Raising a lower bound with cutting planes, one fixed square at a time: one Ge–H σ bond and one unpaired electron of GeH at 3.10 Å

GeH, with its nuclei 3.10 Å apart along z. We keep 3 electrons in 3 atom-centred combinations of ROHF/def2-SVP orbitals of the doublet, and freeze the other 30. They are 1 = p(Ge→H), 2 = s(H), 3 = px(Ge).

Let a_p and b_p remove an up and a down electron from orbital p, and E_pq = a_p†a_q + b_p†b_q. Then H = Σ h_pq E_pq + ½ Σ (pq|rs) (E_pq E_rs − δ_qr E_ps) is defined by these rounded integrals, with h_pq = h_qp and (pq|rs) = (qp|rs) = (rs|pq). Any others are set to zero. That can drop small repulsion integrals. With that and the rounding, this H is only a model of the active space. Energies are in millihartree.
h11 = −760, h22 = −847, h33 = −730, h12 = −37
(11|11) = 354, (11|22) = 203, (11|33) = 311, (22|22) = 587, (22|33) = 163, (33|33) = 356
(12|12) = 5, (13|13) = 20
(11|12) = −7, (22|12) = −9, (33|12) = −9

E₀ is the lowest energy of this finite-basis H for N↑ = 2 up and N↓ = 1 down electrons. Write u_p = a_p†a_p and d_p = b_p†b_p for the occupations. ⟨H⟩ is linear in the moments, the expectation values of normal-ordered products, which make up the reduced density matrices (RDMs). As H is real, we can take the state to be real, so that a product and its adjoint have the same moment. Minimizing ⟨H⟩ over all values of the moments that meet a chosen set of necessary conditions is a semidefinite program, and gives a lower bound (the variational 2-RDM method, or bootstrap).

The N-representability conditions that we impose are:
- Sum rules: ⟨(N↑ − 2)X⟩ = ⟨(N↓ − 1)X⟩ = 0, where X is 1, a_p†a_q or b_p†b_q.
- Box bounds: a product of occupations has a moment between 0 and 1, and any other moment is within ±0.5.
- ⟨A†A⟩ ≥ 0 for each single operator A that is a product of one or two creators or annihilators.
- The square O†O has ⟨O†O⟩ ≥ 0 for every real combination O of the operators in a chosen basis, so that their moment matrix ⟨A†B⟩ is positive semidefinite. It has a block for each way of changing N↑ and N↓: a†a (with b†b and 1), a†b, b†a, aa, ba, bb, a†a†, a†b†, b†b†, a, b, a† and b†. Complete blocks give the P (pair), Q (hole pair) and G (particle–hole) conditions.

This H is small enough to diagonalize, so we do that first. To make a trial state, we take the main kets of the exact lowest state, and optimize and round their amplitudes. This trial state, which we don't normalize, gives an upper bound. In its kets, pq creates the singlet pair a_p†b_q† + a_q†b_p†, pp creates a_p†b_p†, and a lone p creates a_p†.
ψ = 100|12 3⟩ + 46|22 3⟩ + 29|13 2⟩ + 21|11 3⟩
Its energy is U ≈ −1712.884, and its correlation energy, counted from the determinant of its most occupied natural orbitals, is 61. The orbitals hold 0.91, 1.09 and 1.00 electrons. By the gap we mean U minus the lower bound, and by a gain or loss a rise or fall of the lower bound. We also solve with complete blocks beforehand, and use that bound and E₀ to judge our progress and decide when to stop.

We start with these operators in the basis:
Complete blocks: b†a
The bound is then −1815.7.

Instead of enlarging the basis, we now add cutting planes: single conditions ⟨O†O⟩ ≥ 0, in which O has up to 3 terms with fixed coefficients. The most violated cut on a few operators is the lowest eigenvector of their moment matrix at the minimizer. We also try 1 − θ times that matrix plus θ times the trial state's, which favours an O that nearly annihilates ψ. The eigenvectors are scaled and rounded to integers.

If the square averages to −v at the minimizer and to s in ψ, then moving the minimizer a fraction v/(v + s) of the way to ψ satisfies the cut. So its gain has the ceiling gap × v/(v + s). At each step we search all the operators, in the basis or not, for small sets that give a violated cut, and shortlist up to ten by cheap estimates that use ψ. We make their cuts for θ = 0, 0.5, 0.8 and 0.95, and discard any that the minimizer satisfies. We try the rest by solving again, and keep the best. Those that we show or work through are picked afterwards: the winner, and a random sample that favours cuts from the same set. Choices are made before rounding, and ties or very near ties are broken arbitrarily. Gains, losses and computed bounds follow from the rounded gaps, so a very small gain or loss shows as zero. Moments, matrix entries, weights and other diagnostics are each rounded from unrounded values, so they can disagree in the last digits, or show as zero when small. Numbers are computed in floating point unless they are called proved. Proved bounds are rounded outwards, and the windows between them come from the printed numbers, as do percentages. By the minimizer we mean the optimal moments, taken near their analytic centre if they aren't unique.

The dual solution is a certificate: it writes ⟨H⟩ as the bound plus nonnegative terms, such as weighted squares. A term's slack is its value in ψ, so the slacks add up to the gap and show where the bound, or ψ, falls short. In a tight certificate, an operator's square can therefore have a large weight only if the operator nearly annihilates ψ. A certificate's split into squares isn't unique, so squares that we quote in different places can come from different splits.

Step 1. The gap is 102.8. We try 11 cuts, and show 3.
The minimizer has ⟨a1†b1†b3a3⟩ = −0.5 (0.00 in ψ; coefficient 40 in ⟨H⟩, counting every term with this moment). For A = a1†b1†, B = a3†b3† and C = a2†b1†,
⟨A†A⟩ = 1 − ⟨u1⟩ − ⟨d1⟩ + ⟨u1d1⟩ = 0
⟨A†B⟩ = ⟨a1†b1†b3a3⟩ = −0.5, ⟨B†B⟩ = 1 − ⟨u3⟩ − ⟨d3⟩ + ⟨u3d3⟩ = 0
⟨A†C⟩ = −⟨a1†a2⟩ + ⟨d1a1†a2⟩ = −0.475, ⟨B†C⟩ = ⟨a2†b1†b3a3⟩ = −0.22, ⟨C†C⟩ = 1 − ⟨u2⟩ − ⟨d1⟩ + ⟨u2d1⟩ = 0.55
In ψ, these entries are 0.115; 0, 0; −0.25, 0, 0.54.
θ | O | ⟨O†O⟩ | in ψ | ceiling | gain
0 | 2A + 2B + C | −6.2 | <0.01 | 103 | 22.6
0.5 | a1†b3 − a3†b1 | −1.0 | 0 | 103 | 20.0
0 | a1†b1† + a3†b3† | −1.0 | 0.11 | 93 | 20.0
We keep the square of 2 a1†b1† + 2 a3†b3† + a2†b1†. To see why a1†b1† and a2†b1† go together, note that a1†b1†|22 3⟩ = −a2†b1†|12 3⟩. These kets have amplitudes 46 and 100 in ψ, so they cancel in a1†b1† + 0.46 a2†b1†. Its square averages to 0 in ψ, against 0.11 for a1†b1† alone.

Step 2. The gap is 80.2. We try 17 cuts, and show 6.
Slack in each block or other part of the certificate, leaving out any that rounds to zero: box bounds 48, single operators 20, b†a 12.
Terms with most slack, taking at most one from each block: 81(0.5 − ⟨b1†b2⟩) has 17; 40(0.5 + ⟨a1†b3†b1a3⟩) has 16; the square of b3†a2 − 0.51 b3†a1 + 0.5 b1†a3 + 0.16 b2†a3 with weight 19 has 6.
The minimizer has ⟨a1†b3†b1a3⟩ = −0.5 (−0.11 in ψ; coefficient 40 in ⟨H⟩). For A = a3†a1, B = b3†b1 and C = b3†b2,
⟨A†A⟩ = ⟨u1⟩ − ⟨u1u3⟩ = 0.286
⟨A†B⟩ = ⟨a1†b3†b1a3⟩ = −0.5, ⟨B†B⟩ = ⟨d1⟩ − ⟨d1d3⟩ = 0.22
⟨A†C⟩ = ⟨a1†b3†b2a3⟩ = 0.144, ⟨B†C⟩ = ⟨b1†b2⟩ − ⟨d3b1†b2⟩ = 0.5, ⟨C†C⟩ = ⟨d2⟩ − ⟨d2d3⟩ = 0.49
In ψ, these entries are 0.046; −0.112, 0.297; −0.07, 0.29, 0.66.
θ | O | ⟨O†O⟩ | in ψ | ceiling | gain
0 | 2A + 2B − C | −4.1 | 0.26 | 75 | 9.7
0.95 | 5A + 3B − C | −10 | 0.1 | 79 | 3.3
0.5 | a1†a3 + b1†b3 | −0.49 | 0.21 | 56 | 6.5
0.95 | 5 a3†a1 + 2 b3†b1 | −2.0 | 0.10 | 76 | 0.3
0.8 | 3 b3a1 + 2 b1a3 | −2.5 | 0.26 | 73 | 2.5
0.8 | 2 a3†b1† + a1†b3† | −0.64 | 0.12 | 68 | 1.1
We keep the square of 2 a3†a1 + 2 b3†b1 − b3†b2.

Step 3. The gap is 70.5. We try 13 cuts, and show 6.
The minimizer has ⟨u2b1†b2⟩ = 0.5 (0.18 in ψ; coefficient −18 in ⟨H⟩). For A = b1a2 and B = b2a2,
⟨A†A⟩ = ⟨u2d1⟩ = 0.24
⟨A†B⟩ = ⟨u2b1†b2⟩ = 0.5, ⟨B†B⟩ = ⟨u2d2⟩ = 0
In ψ, these entries are 0.273; 0.177, 0.115.
θ | O | ⟨O†O⟩ | in ψ | ceiling | gain
0 | A − B | −0.76 | 0.034 | 67 | 9.6
0.5 | 3B − 2A | −5.0 | <0.01 | 71 | 12.1
0.8 | 2 b2†b1 − u2 − d2 | −2.0 | 0.64 | 53 | 8.3
0.8 | 3 a2†b1 + 2 a1†b2 | −5.0 | 0.05 | 70 | 3.0
0.8 | a3a1 − a3a2 | −0.45 | 0.29 | 43 | 11.3
0.95 | 3 a1† + 2 a2† | −2.6 | 1.8 | 42 | 7.6
We keep the square of 3 b2a2 − 2 b1a2. Note that b2a2|22 3⟩ = b1a2|12 3⟩. These kets have amplitudes 46 and 100 in ψ, so they cancel in b2a2 − 0.46 b1a2. Its square averages to 0.010 in ψ, against 0.11 for b2a2 alone.

Step 4. The gap is 58.4. We try 13 cuts, and show 6.
Slack by part: box bounds 17, single operators 19, cuts 1, b†a 21.
Terms with most slack: the square of b1†a3 + 0.85 b2†a3 + 0.4 b3†a2 − 0.26 b3†a1 with weight 25 has 10; 36(0.5 − ⟨a1†a2⟩) has 6.
The minimizer has ⟨u3a1†a2⟩ = 0.5 (0.33 in ψ; coefficient −18 in ⟨H⟩) and ⟨u1u3⟩ = 0.39 (0.57 in ψ). For A = a3a1 and B = a3a2,
⟨A†A⟩ = ⟨u1u3⟩ = 0.39
⟨A†B⟩ = ⟨u3a1†a2⟩ = 0.5, ⟨B†B⟩ = ⟨u2u3⟩ = 0.32
In ψ, these entries are 0.566; 0.33, 0.388.
θ | O | ⟨O†O⟩ | in ψ | ceiling | gain
0 | A − B | −0.29 | 0.29 | 29.2 | 6.2
0.8 | 3B − 2A | −1.6 | 1.8 | 27.5 | 3.2
0 | a1†a3 + a2†a3 | −0.29 | 0.29 | 29.2 | 6.2
0.95 | 4 a2†b1 − a2†b2 | −2.0 | 0.01 | 58 | 8.0
0 | a2†b3 + a3†b1 | −0.49 | 0 | 58 | 1.7
0 | a1† + a2† | −0.29 | 0.29 | 29.2 | 6.2
We keep the square of 4 a2†b1 − a2†b2. Note that a2†b1|11 3⟩ = a2†b2|12 3⟩. These kets have amplitudes 21 and 100 in ψ, so they cancel in a2†b1 − 0.21 a2†b2. Its square averages to 0 in ψ, against 0.024 for a2†b1 alone.

Step 5. The gap is 50.4. We try 16 cuts, and show 8.
The minimizer has ⟨a1†b3†b1a3⟩ = −0.50 (−0.11 in ψ; coefficient 40 in ⟨H⟩) and ⟨u3⟩ = 0.74 (0.95 in ψ). For A = a1†a3, B = a2†a3 and C = b1†b3,
⟨A†A⟩ = ⟨u3⟩ − ⟨u1u3⟩ = 0.38
⟨A†B⟩ = −⟨u3a1†a2⟩ = −0.5, ⟨B†B⟩ = ⟨u3⟩ − ⟨u2u3⟩ = 0.36
⟨A†C⟩ = ⟨a1†b3†b1a3⟩ = −0.497, ⟨B†C⟩ = ⟨a2†b3†b1a3⟩ = −0.048, ⟨C†C⟩ = ⟨d3⟩ − ⟨d1d3⟩ = 0.137
In ψ, these entries are 0.388; −0.33, 0.566; −0.112, 0.033, 0.046.
θ | O | ⟨O†O⟩ | in ψ | ceiling | gain
0 | A + B + C | −1.2 | 0.18 | 44 | 10.4
0.5 | 2A + 2C + B | −3.7 | 0.22 | 48 | 10.2
0.8 | 3C + 2A + B | −5.1 | 0.07 | 50 | 7.9
0.95 | 4C + 2A + B | −6.3 | <0.01 | 50 | 5.2
0.8 | 3 b2†b3 + 2 a1†a3 + a2†a3 | −6.1 | 1.3 | 42 | 4.4
0.5 | 2 a1†b2 − 2 a3†b3 + a2†b2 | −4.2 | 0.24 | 48 | 5.1
0.8 | 7 b2a2 − 4 b1a2 | −1.4 | 0.08 | 48 | 1.5
0.8 | 3 a1†b1† + 2 a1†b2† | −2.4 | <0.01 | 50 | 4.6
We keep the square of a1†a3 + a2†a3 + b1†b3. Note that a1†a3|22 3⟩ = −a2†a3|12 3⟩. These kets have amplitudes 46 and 100 in ψ, so they cancel in a1†a3 + 0.46 a2†a3. Its square averages to 0.20 in ψ, against 0.39 for a1†a3 alone.

Step 6. The gap is 40.0. We try 14 cuts, and show 5.
The minimizer has ⟨u2⟩ = 0.65 (0.43 in ψ) and ⟨d2a1†a2⟩ = 0.07 (0.25 in ψ; coefficient −18 in ⟨H⟩). For A = a2†b2† and B = a1†b2†,
⟨A†A⟩ = 1 − ⟨u2⟩ − ⟨d2⟩ + ⟨u2d2⟩ = 0
⟨A†B⟩ = −⟨a1†a2⟩ + ⟨d2a1†a2⟩ = −0.43, ⟨B†B⟩ = 1 − ⟨u1⟩ − ⟨d2⟩ + ⟨u1d2⟩ = 0.36
In ψ, these entries are 0.024; −0.08, 0.27.
θ | O | ⟨O†O⟩ | in ψ | ceiling | gain
0 | 2A + B | −1.4 | 0.05 | 39 | 7.9
0.95 | 3A + B | −2.2 | <0.01 | 40 | 9.5
0 | 2 a1†b2 − a1†b1 | −0.88 | 0.024 | 39 | 3.7
0.8 | 2 a2†b1 + a3†b3 | −0.73 | 0.009 | 40 | 6.1
0.5 | 2 b2a2 − b1a2 | −0.12 | 0.024 | 33 | 2.4
We keep the square of 3 a2†b2† + a1†b2†. Note that a2†b2†|11 3⟩ = −a1†b2†|12 3⟩. These kets have amplitudes 21 and 100 in ψ, so they cancel in a2†b2† + 0.21 a1†b2†. Its square averages to 0.0020 in ψ, against 0.024 for a2†b2† alone.

Step 7. The gap is 30.5. We try 23 cuts, and show 8.
The minimizer has ⟨a1†b2†b1a2⟩ = −0.26 (0.39 in ψ; coefficient 10 in ⟨H⟩) and ⟨u1b1†b2⟩ = −0.18 (0.11 in ψ; coefficient −14 in ⟨H⟩). For A = a1†b2, B = a1†b1 and C = a2†b2,
⟨A†A⟩ = ⟨d2⟩ − ⟨u1d2⟩ = 0
⟨A†B⟩ = ⟨b1†b2⟩ − ⟨u1b1†b2⟩ = 0.384, ⟨B†B⟩ = ⟨d1⟩ − ⟨u1d1⟩ = 0.426
⟨A†C⟩ = −⟨d2a1†a2⟩ = −0.228, ⟨B†C⟩ = −⟨a1†b2†b1a2⟩ = 0.26, ⟨C†C⟩ = ⟨d2⟩ − ⟨u2d2⟩ = 0.46
In ψ, these entries are 0.1148; 0.177, 0.273; −0.249, −0.385, 0.54.
θ | O | ⟨O†O⟩ | in ψ | ceiling | gain
0 | 2A − B + C | −2.1 | 0.34 | 26.3 | 5.8
0.5 | 3A − 2B + C | −4.9 | 0.59 | 27.2 | 4.1
0.8 | 4A − 2B + C | −6.8 | 0.18 | 30 | 4.9
0.95 | 5A − 2B + C | −8.8 | 0.01 | 30 | 5.5
0.8 | 3 a1†b2 − 2 a3†b3 + a2†b2 | −5.5 | 0.02 | 30 | 4.4
0 | 3 b2a2 − b1a2 | −0.43 | 0.24 | 19.6 | 5.0
0 | 2 a1†b1† + a1†b2† | −1.1 | 0.02 | 30 | 2.6
0.5 | 2 a3†b1† − 2 a3†b2† − a2†b3† | −3.2 | 1.4 | 21.2 | 3.6
We keep the square of 2 a1†b2 − a1†b1 + a2†b2.

Step 8. The gap is 24.70. We try 19 cuts, and show 4.
Slack by part: box bounds 2.3, single operators 9.0, cuts 3.7, b†a 9.7.
The minimizer has ⟨d2⟩ = 0.46 (0.66 in ψ). For A = a1†b2 and B = a2†b2,
⟨A†A⟩ = ⟨d2⟩ − ⟨u1d2⟩ = 0
⟨A†B⟩ = −⟨d2a1†a2⟩ = −0.25, ⟨B†B⟩ = ⟨d2⟩ − ⟨u2d2⟩ = 0.46
In ψ, these entries are 0.1148; −0.2495, 0.542.
θ | O | ⟨O†O⟩ | in ψ | ceiling | gain
0 | 2A + B | −0.54 | 0.003 | 24.6 | 5.38
0.95 | 9A + 4B | −11 | <0.1 | 24.7 | 6.23
0.95 | 8 b2a2 − 5 b1a2 | −0.77 | 0.009 | 24.4 | 0.72
0.5 | 5 a2†b2† + a1†b2† | −0.31 | 0.063 | 20.5 | 1.71
We keep the square of 9 a1†b2 + 4 a2†b2.

Step 9. The gap is 18.47. We try 10 cuts, and show 5.
The minimizer has ⟨a1†b1†b3a3⟩ = −0.18 (0.00 in ψ; coefficient 40 in ⟨H⟩) and ⟨u3d1⟩ = 0.45 (0.30 in ψ). For A = a1†b3 and B = a3†b1,
⟨A†A⟩ = ⟨d3⟩ − ⟨u1d3⟩ = 0
⟨A†B⟩ = −⟨a1†b1†b3a3⟩ = 0.184, ⟨B†B⟩ = ⟨d1⟩ − ⟨u3d1⟩ = 0.01
In ψ, these entries are 0; 0, 0.
θ | O | ⟨O†O⟩ | in ψ | ceiling | gain
0 | A − B | −0.36 | 0 | 18.5 | 6.57
0.5 | a1†b3 − a2†b3 − a3†b1 | −1.1 | 0 | 18.5 | 6.47
0.95 | a2†b3 + a3†b1 | −0.59 | 0 | 18.5 | 2.34
0.8 | 2 b1a1 + 2 b3a3 − b1a2 | −2.7 | 0.05 | 18.1 | 5.94
0 | b1a1 + b3a3 | −0.36 | 0.024 | 17.3 | 6.57
We keep the square of a1†b3 − a3†b1.

Step 10. The gap is 11.90. We try 14 cuts, and show 4.
Slack by part: box bounds 0.9, single operators 4.1, cuts 3.2, b†a 3.7.
Terms with most slack: the square of b2†a1 + 0.44 b1†a1 − 0.42 b3†a3 + 0.41 b1†a2 + … with weight 12 has 2.6; the square of a1†b2 − 0.5 a1†b1 + 0.5 a2†b2 with weight 20 has 1.7.
The minimizer has ⟨u1⟩ = 0.34 (0.61 in ψ) and ⟨a1†b3†b1a3⟩ = −0.38 (−0.11 in ψ; coefficient 40 in ⟨H⟩). For A = a3†a1 and B = b3†b1,
⟨A†A⟩ = ⟨u1⟩ − ⟨u1u3⟩ = 0.067
⟨A†B⟩ = ⟨a1†b3†b1a3⟩ = −0.376, ⟨B†B⟩ = ⟨d1⟩ − ⟨d1d3⟩ = 0.665
In ψ, these entries are 0.046; −0.112, 0.297.
θ | O | ⟨O†O⟩ | in ψ | ceiling | gain
0 | 2A + B | −0.57 | 0.033 | 11.2 | 3.10
0.8 | 5A + 2B | −3.2 | 0.10 | 11.5 | 3.07
0.8 | 5 b3a1 + 2 b1a3 | −3.2 | 0.10 | 11.5 | 3.07
0 | 5 a2†b2† + a1†b2† | −0.44 | 0.063 | 10.4 | 2.45
We keep the square of 2 a3†a1 + b3†b1.

Step 11. The gap is 8.80. We try 13 cuts, and show 7.
Terms with most slack: the square of b1†a1 + 0.92 b2†a1 − 0.25 b3†a3 + 0.05 b1†a2 + … with weight 4.6 has 2.0; the square of a1†b2 − 0.5 a1†b1 + 0.5 a2†b2 with weight 16 has 1.3.
The minimizer has ⟨u2⟩ = 0.93 (0.43 in ψ). For A = a2†b2† and B = a1†b2†,
⟨A†A⟩ = 1 − ⟨u2⟩ − ⟨d2⟩ + ⟨u2d2⟩ = 0
⟨A†B⟩ = −⟨a1†a2⟩ + ⟨d2a1†a2⟩ = −0.139, ⟨B†B⟩ = 1 − ⟨u1⟩ − ⟨d2⟩ + ⟨u1d2⟩ = 0.834
In ψ, these entries are 0.023917; −0.08086, 0.2734.
θ | O | ⟨O†O⟩ | in ψ | ceiling | gain
0 | 5A + B | −0.56 | 0.063 | 7.9 | 2.45
0.8 | 4A + B | −0.28 | 0.009 | 8.5 | 2.40
0.95 | 7A + 2B | −0.56 | 0.001 | 8.8 | 1.91
0.5 | 2 b2†b3 + a2†a3 | −1.6 | 1.4 | 4.7 | 0.08
0.5 | 2 a3†a2 − b3†b1 + b3†b2 | −1.9 | 1.1 | 5.6 | 0.07
0 | a2†b2 − a3†b3 | −0.83 | 0.90 | 4.2 | 0.09
0.8 | 2 b2a2 − b1a2 | −0.28 | 0.024 | 8.1 | 3.31
We keep the square of 2 b2a2 − b1a2.

Steps 12 to 23, showing only what we keep:
step | gap | θ | O | ⟨O†O⟩ | in ψ | ceiling | gain
12 | 5.49 | 0.5 | 6 a2†b1 − a2†b2 | −0.31 | 0.037 | 4.9 | 1.54
13 | 3.95 | 0 | a3†b1 − a3†b2 | −0.26 | 0 | 4.0 | 0.76
14 | 3.19 | 0.95 | 7 a2†b2† + 2 a1†b2† | −0.24 | 0.001 | 3.2 | 0.16
15 | 3.03 | 0.8 | 19 a2†b1 − 4 a2†b2 | −0.33 | <0.001 | 3.0 | 0.21
16 | 2.823 | 0.8 | 3 b1a1 + 3 b2a2 − 2 b2a1 | −2.6 | <0.01 | 2.82 | 0.191
17 | 2.632 | 0 | 5 b2a2 − 3 b1a2 | −0.039 | 0.016 | 1.87 | 0.047
18 | 2.585 | 0.8 | 7 a1†b2 + 3 a2†b2 | −0.089 | 0.026 | 2.00 | 0.066
19 | 2.519 | 0 | 2 a3†b3 − a1†b1 | −0.24 | 0.009 | 2.43 | 0.298
20 | 2.221 | 0 | 9 b2a2 − 5 b1a2 | −0.066 | 0.19 | 0.57 | 0.048
21 | 2.173 | 0.5 | 5 a3†b3 − 2 a1†b1 | −0.15 | <0.001 | 2.17 | 0.037
22 | 2.136 | 0 | 5 a1†b1† + 2 a2†b1† | −0.37 | 0.049 | 1.89 | 0.058
23 | 2.078 | 0.5 | 5 a1†b2 + 2 a2†b2 | −0.073 | 0.049 | 1.24 | 0.118

With 23 cuts, the bound is −1714.844 and the gap is 1.960. We stop here to keep the program small. These are the cuts' weights in the final certificate, and what each is now worth:
step | gain when added | weight now | loss if removed now
1 | 22.6 | 0 | 0.000
2 | 9.7 | 0 | 0.000
3 | 12.1 | 0 | 0.000
4 | 8.0 | 0 | 0.000
5 | 10.4 | 0 | 0.000
6 | 9.5 | 3.7 | 0.011
7 | 5.8 | 5.0 | 5.91
8 | 6.23 | 0 | 0.000
9 | 6.57 | 20 | 5.96
10 | 3.10 | 0 | 0.000
11 | 3.31 | 0 | 0.000
12 | 1.54 | 0 | 0.000
13 | 0.76 | 4.7 | 0.739
14 | 0.16 | 3.0 | 0.212
15 | 0.21 | 0.65 | 0.202
16 | 0.191 | 0.56 | 0.457
17 | 0.047 | 1.7 | 0.033
18 | 0.066 | 0.83 | 0.010
19 | 0.298 | 0.16 | 0.004
20 | 0.048 | 0.43 | 0.020
21 | 0.037 | 2.0 | 0.213
22 | 0.058 | 0.20 | 0.160
23 | 0.118 | 2.2 | 0.118
Putting the cuts' terms into the basis instead (23 more operators), so that the solver can choose the coefficients, leaves a gap of 0.002.

Completing every block, which gives all of P, Q and G, would leave a gap of 0.002. Adding the T1 and T2 conditions as well, ⟨O†O + OO†⟩ ≥ 0 for every cubic O, would leave 0.002.

For a proof in whole numbers, we take the conditions that we chose, and leave out operators or split blocks wherever that loses little. We then search for whole numbers near their sum-of-squares certificate for 100⟨H⟩, by lattice reduction and simulated annealing, having found nothing good enough for 4⟨H⟩, 10⟨H⟩, 20⟨H⟩ or 40⟨H⟩.

Single squares, with |O|² = O†O: 11335|a3†b2|² + 22204|a2†b3|² + 2000|a1†b3 − a3†b1|² + 499|2 a1†b2 − a1†b1 + a2†b2|² + 65|19 a2†b1 − 4 a2†b2|² + 199|5 a3†b3 − 2 a1†b1|² + 472|a3†b1 − a3†b2|² + 258|5 a1†b2 + 2 a2†b2|² + 66|7 a1†b2 + 3 a2†b2|² + 191|5 b2a2 − 3 b1a2|² + 56|3 b1a1 + 3 b2a2 − 2 b2a1|² + 36|9 b2a2 − 5 b1a2|² + 4649|a3†b3†|² + 320|3 a2†b2† + a1†b2†|² + 310|7 a2†b2† + 2 a1†b2†|² + 20|5 a1†b1† + 2 a2†b1†|²
Sum rules: (N↑ − 2)(−55551 + 16300 u1 − 1800 a1†a2 + 3500 u2 + 12800 u3 + 33572 d1 − 2710 b1†b2 + 28107 d2 + 31011 d3) + (N↓ − 1)(−35508 + 2089 u1 − 1800 a1†a2 + 7493 u2 + 4205 d1 − 1800 b1†b2 − 8609 d2 + 700 d3)
Subtract the averages of all these from 100⟨H⟩. For example, these coefficients of 100⟨H⟩ split as follows:
⟨a1†a2⟩: −7400 = −11000 (single squares) + 3600 (sum rules)
⟨b1†b2⟩: −7400 = −12820 (single squares) + 5420 (sum rules)
⟨u1b1†b2⟩: −1400 = 1324 (single squares) − 2710 (sum rules) − 14 (remainder)
⟨u3a1†a2⟩: −1800 = −1800 (sum rules)
⟨d1a1†a2⟩: −1400 = 400 (single squares) − 1800 (sum rules)
⟨a1†b2†b1a2⟩: 1000 = 998 (single squares) + 2 (remainder)
⟨d2a1†a2⟩: −1800 = −1800 (sum rules)
⟨a1†b3†b1a3⟩: 4000 = 3980 (single squares) + 20 (remainder)
⟨u2b1†b2⟩: −1800 = 910 (single squares) − 2710 (sum rules)
⟨u3b1†b2⟩: −1800 = 944 (single squares) − 2710 (sum rules) − 34 (remainder)
The remainder is −171469 − 6⟨u2⟩ + 30⟨u1d1⟩ + ⟨u2d1⟩ + 4915⟨u3d3⟩ + 24204⟨d1d2⟩ + 24195⟨d1d3⟩ + 24209⟨d2d3⟩ − 14⟨u1b1†b2⟩ − 34⟨u3b1†b2⟩ + 2⟨a1†b2†b1a2⟩ − 8⟨a1†b1†b2a2⟩ + 20⟨a1†b3†b1a3⟩, which by the box bounds is at least −171514.
So E₀ ≥ −171514/100. The computed bound was −1714.844, so this shorter proof gives up 0.296.

With the trial state, we have proved −1715.140 ≤ E₀ ≤ −1712.883, a window of 2.257, or 3.7% of ψ's correlation energy. Our earlier diagonalization gave E₀ ≈ −1712.885, so the lower bound is off by 2.255 and the upper by 0.002.